Casimir bounds for Fe₈Cr₂ as a 10-site fragment of the face-centred cubic lattice

Sites 1, 3…8, 10 are Fe³⁺ (s = 5/2); sites 2, 9 are Cr³⁺ (s = 3/2). H = Σ J Sᵢ·Sⱼ over 15 bonds (model values, cm⁻¹):
J = 40 on 1–4, 3–5, 6–8, 7–10
J = 30 on 3–6, 5–8
J = 20 on 1–2, 2–3, 2–6, 5–6, 5–9, 8–9, 9–10
J = 10 on 2–5, 6–9
Bound E₀, the lowest of its 2.7×10⁷ energies, by splitting H into solvable pieces.

Bounds are rounded outwards (lower ones down, upper ones up). Gaps, the slack and its shares come from the printed numbers.

If H is a sum of pieces, E₀ is at least the sum of their lowest eigenvalues. S(A) sums the spins on the sites A, so S(A)² = Σ s(s+1) + 2Σ Sᵢ·Sⱼ. Two such spins of sizes a and b, coupled to c (written a ⊗ b → c), have S(A)·S(B) = [c(c+1) − a(a+1) − b(b+1)]/2. Images are under (1 10)(2 9)(3 8)(4 7)(5 6).

Minimizing each bond, E₀ ≥ −6×20×(3/2)×(5/2 + 1) − 4×40×(5/2)×(5/2 + 1) − 2×10×(3/2)×(5/2 + 1) − 2×30×(5/2)×(5/2 + 1) − 20×(5/2)×(5/2 + 1) = −2835. That would need S₅·S(2,3,6,8,9) = −2×5.25 − 3×8.75 = −36.75, below its minimum −28.75.

A star is a site with some of its neighbours. A linear program shares the couplings among stars:
  10 S₅·S(2,3,6,8,9) ≥ −10×(5/2)×(21/2 + 1) = −287.5; likewise S₆·S(2,3,5,8,9)
  20 S₃·S(2,5,6) ≥ −20×(5/2)×(13/2 + 1) = −375; likewise S₈·S(5,6,9)
  20 S₁·S(2,4) ≥ −20×(5/2)×(4 + 1) = −250; likewise S₁₀·S(7,9)
  10 S₅·S(3,9) ≥ −10×(5/2)×(4 + 1) = −125; likewise S₆·S(2,8)
  20 S₁·S₄ ≥ −20×(5/2)×(5/2 + 1) = −175; likewise S₇·S₁₀
Pairs in several pieces get their full J: 2×20 = 40 on 1–4; 2×10 = 20 on 2–6, 5–6; 20 + 2×10 = 40 on 3–5; 20 + 10 = 30 on 3–6 (and pairs equivalent by symmetry). So E₀ ≥ −2×287.5 − 2×375 − 2×250 − 2×125 − 2×175 = −2425. No weights do better: ⟨Sᵢ·Sⱼ⟩ = −3.75 on 1–2, 2–5, 6–9, 9–10; −8.75 on 1–4, 7–10; −4.5 on 2–3, 2–6, 5–9, 8–9; −8 on 3–5, 6–8; −6.25 on 3–6, 5–6, 5–8 obeys all such inequalities at this energy. But it makes S(2,3,5,6)² = 30 + 2×(−2×4.5 − 3.75 − 8 − 2×6.25) = −36.5, below its minimum 0.

Adding triangles and tetrahedra:
  5 S(2,3,5,6)² ≥ 0; likewise S(5,6,8,9)²
  20 S₁·S(2,4) ≥ −20×(5/2)×(4 + 1) = −250; likewise S₁₀·S(7,9)
  5 S(2,3,6)² ≥ 5×(1/2)×(3/2) = 3.75; likewise S(5,8,9)²
  10 S₃·S(5,6) ≥ −10×(5/2)×(5 + 1) = −150; likewise S₈·S(5,6)
  20 S₁·S₄ ≥ −20×(5/2)×(5/2 + 1) = −175; likewise S₇·S₁₀
  20 S₃·S₅ ≥ −20×(5/2)×(5/2 + 1) = −175; likewise S₆·S₈
Pairs in several pieces get their full J: 2×20 = 40 on 1–4; 2×10 = 20 on 2–3, 2–6, 5–6; 20 + 2×10 = 40 on 3–5; 3×10 = 30 on 3–6 (and pairs equivalent by symmetry). Subtract the squares' s(s+1) terms, 20×3.75 + 50×8.75 = 512.5. So E₀ ≥ −2×250 + 2×3.75 − 2×150 − 2×175 − 2×175 − 512.5 = −2005. Bicliques such as S(5,6)·S(2,3,8,9) gain nothing.

S(A)², S(B)² and S(A)·S(B) commute, so mixed pieces are solvable too, bonded or not:
  6 S(2,8)·S(3,5,6) + 1.5 S(2,8)² + 5 S(3,5,6)² is least at 4 ⊗ 5/2 → 3/2: 6×(−12.5) + 1.5×20 + 5×8.75 = −1.25 [2 images]
  14 S₅·S(3,8,9) + 2.5 S(3,8,9)² is least at 5/2 ⊗ 13/2 → 4: 14×(−18.75) + 2.5×48.75 = −140.625 [2 images]
  20 S₁·S(2,4) ≥ −20×(5/2)×(4 + 1) = −250; likewise S₁₀·S(7,9)
  4 S₂·S(3,5) + 5 S(3,5)² is least at 3/2 ⊗ 1 → 1/2: 4×(−2.5) + 5×2 = 0 [2 images]
  −8 S₃·S(8,9) + 2.5 S(8,9)² is least at 5/2 ⊗ 4 → 13/2: −8×10 + 2.5×20 = −30 [2 images]
  20 S₁·S₄ ≥ −20×(5/2)×(5/2 + 1) = −175; likewise S₇·S₁₀
  −6 S₃·S₈ ≥ −6×(5/2)×(5/2) = −37.5
Pairs in several pieces get their full J: 2×20 = 40 on 1–4; 6 + 2×5 + 4 = 20 on 2–3; 6 + 4 = 10 on 2–5; 14 + 6 = 20 on 2–6; 5 + 3 − 8 = 0 on 2–8; 14 + 2×10 + 6 = 40 on 3–5; 14 + 10 + 6 = 30 on 3–6; 2×6 + 2×5 − 6 − 2×8 = 0 on 3–8; 2×10 = 20 on 5–6 (and pairs equivalent by symmetry). Subtract the squares' s(s+1) terms, 13×3.75 + 68×8.75 = 643.75. So E₀ ≥ −2×1.25 − 2×140.625 − 2×250 − 2×30 − 2×175 − 37.5 − 643.75 = −1875.

Any state's mean energy bounds E₀ from above. A collinear state with 2, 3, 4, 7, 8, 9 down frustrates 2–3, 5–6, 8–9 and gives −4×250 − 2×187.5 − 4×75 − 2×37.5 + 2×75 + 125 = −1475. In a coupled state Sᵢ acts as gᵢS(A) (projection theorem), with g = 1 at first. Joining A to B adds the energy K times the product S(A)·S(B), where K = Σ J gᵢgⱼ over the bonds between them:
  Align S(2,4) to 4: g = 3/8 for s = 3/2 and 5/8 for s = 5/2.
  Align S(3,8) to 5: g = 1/2.
  Align S(7,9) to 4: g = 3/8 for s = 3/2 and 5/8 for s = 5/2.
  S₁ with S(2,4), 5/2 ⊗ 4 → 3/2: product (3.75 − 8.75 − 20)/2 = −12.5, K = 20×(3/8) + 40×(5/8) = 32.5, energy −406.25; g scales by (8.75 − 12.5)/3.75 = −1 and 2.
  S(1,2,4) with S(3,8), 3/2 ⊗ 5 → 13/2: product (48.75 − 3.75 − 30)/2 = 7.5, K = 20×(1/2)×(3/4) = 7.5, energy 56.25; g scales by (3.75 + 7.5)/48.75 = 3/13 and 10/13.
  S(1,2,3,4,8) with S₆, 13/2 ⊗ 5/2 → 4: product (20 − 48.75 − 8.75)/2 = −18.75, K = 20×(9/52) + 30×(5/13) + 40×(5/13) = 395/13, energy −29625/52; g scales by (48.75 − 18.75)/20 = 3/2 and −1/2.
  S(7,9) with S₁₀, 4 ⊗ 5/2 → 3/2: product (3.75 − 20 − 8.75)/2 = −12.5, K = 40×(5/8) + 20×(3/8) = 32.5, energy −406.25; g scales by (20 − 12.5)/3.75 = 2 and −1.
  S(1,2,3,4,6,8) with S(7,9,10), 4 ⊗ 3/2 → 11/2: product (35.75 − 20 − 3.75)/2 = 6, K = 10×(−1/2)×(3/4) + 20×(15/26)×(3/4) = 255/52, energy 765/26; g scales by (20 + 6)/35.75 = 8/11 and 3/11.
  S(1,2,3,4,6…10) with S₅, 11/2 ⊗ 5/2 → 3: product (12 − 35.75 − 8.75)/2 = −16.25, K = 10×(27/143) + 40×(60/143) + 20×(−4/11) + 30×(60/143) + 20×(9/44) = 365/13, energy −456.25.
So E₀ ≤ −2×406.25 + 56.25 − 29625/52 + 765/26 − 456.25 = −91145/52, with S = 3.

method | certified E₀ | relative gap to −1799.0
15 bonds | ≥ −2835.0 | 58%
+ 84 stars | ≥ −2425.0 | 35%
+ 10 triangles and tetrahedra | ≥ −2005.0 | 11%
+ 15 bicliques | ≥ −2005.0 | 11%
13 pieces as above | ≥ −1875.0 | 4.2%
SDP, ⟨O†O⟩ ≥ 0 for O linear in the spins (25 moments, <0.1 s) | ≥ −2093.7 | 16%
SDP, O quadratic (560 moments, 0.5 s) | ≥ −1804.0 | 0.28%
collinear | ≤ −1475.0 | 18%
coupled | ≤ −1752.7 | 2.6%
matrix-product state (80 multiplets kept, S = 3, 2 s) | ≤ −1799.0 | 0

Uncertified ⟨Sᵢ·Sⱼ⟩, averaged over images, in the matrix-product state (coupled state in brackets): −4.04 (−4.69) on 1–2, −8.20 (−7.81) on 1–4, 2.86 (2.70) on 2–3, −2.82 (−2.66) on 2–5, −3.44 (−3.28) on 2–6, −7.63 (−7.01) on 3–5, −6.88 (−7.01) on 3–6, 6.04 (5.91) on 5–6. The last split's slack, −1799 + 1875 = 76, divides among its pieces by how far their means in that state (from unrounded correlations) exceed their minima:
piece | mean | minimum | share with images
4 S₂·S(3,5) + 5 S(3,5)² | 11.4 | 0 | 30%
20 S₁·S₄ | −164 | −175 | 29%
6 S(2,8)·S(3,5,6) + 1.5 S(2,8)² + 5 S(3,5,6)² | 4.0 | −1.25 | 14%
20 S₁·S(2,4) | −244.8 | −250 | 14%
14 S₅·S(3,8,9) + 2.5 S(3,8,9)² | −137.8 | −140.625 | 7%
−8 S₃·S(8,9) + 2.5 S(8,9)² | −28.0 | −30 | 5%
−6 S₃·S₈ | −36.79 | −37.5 | 1%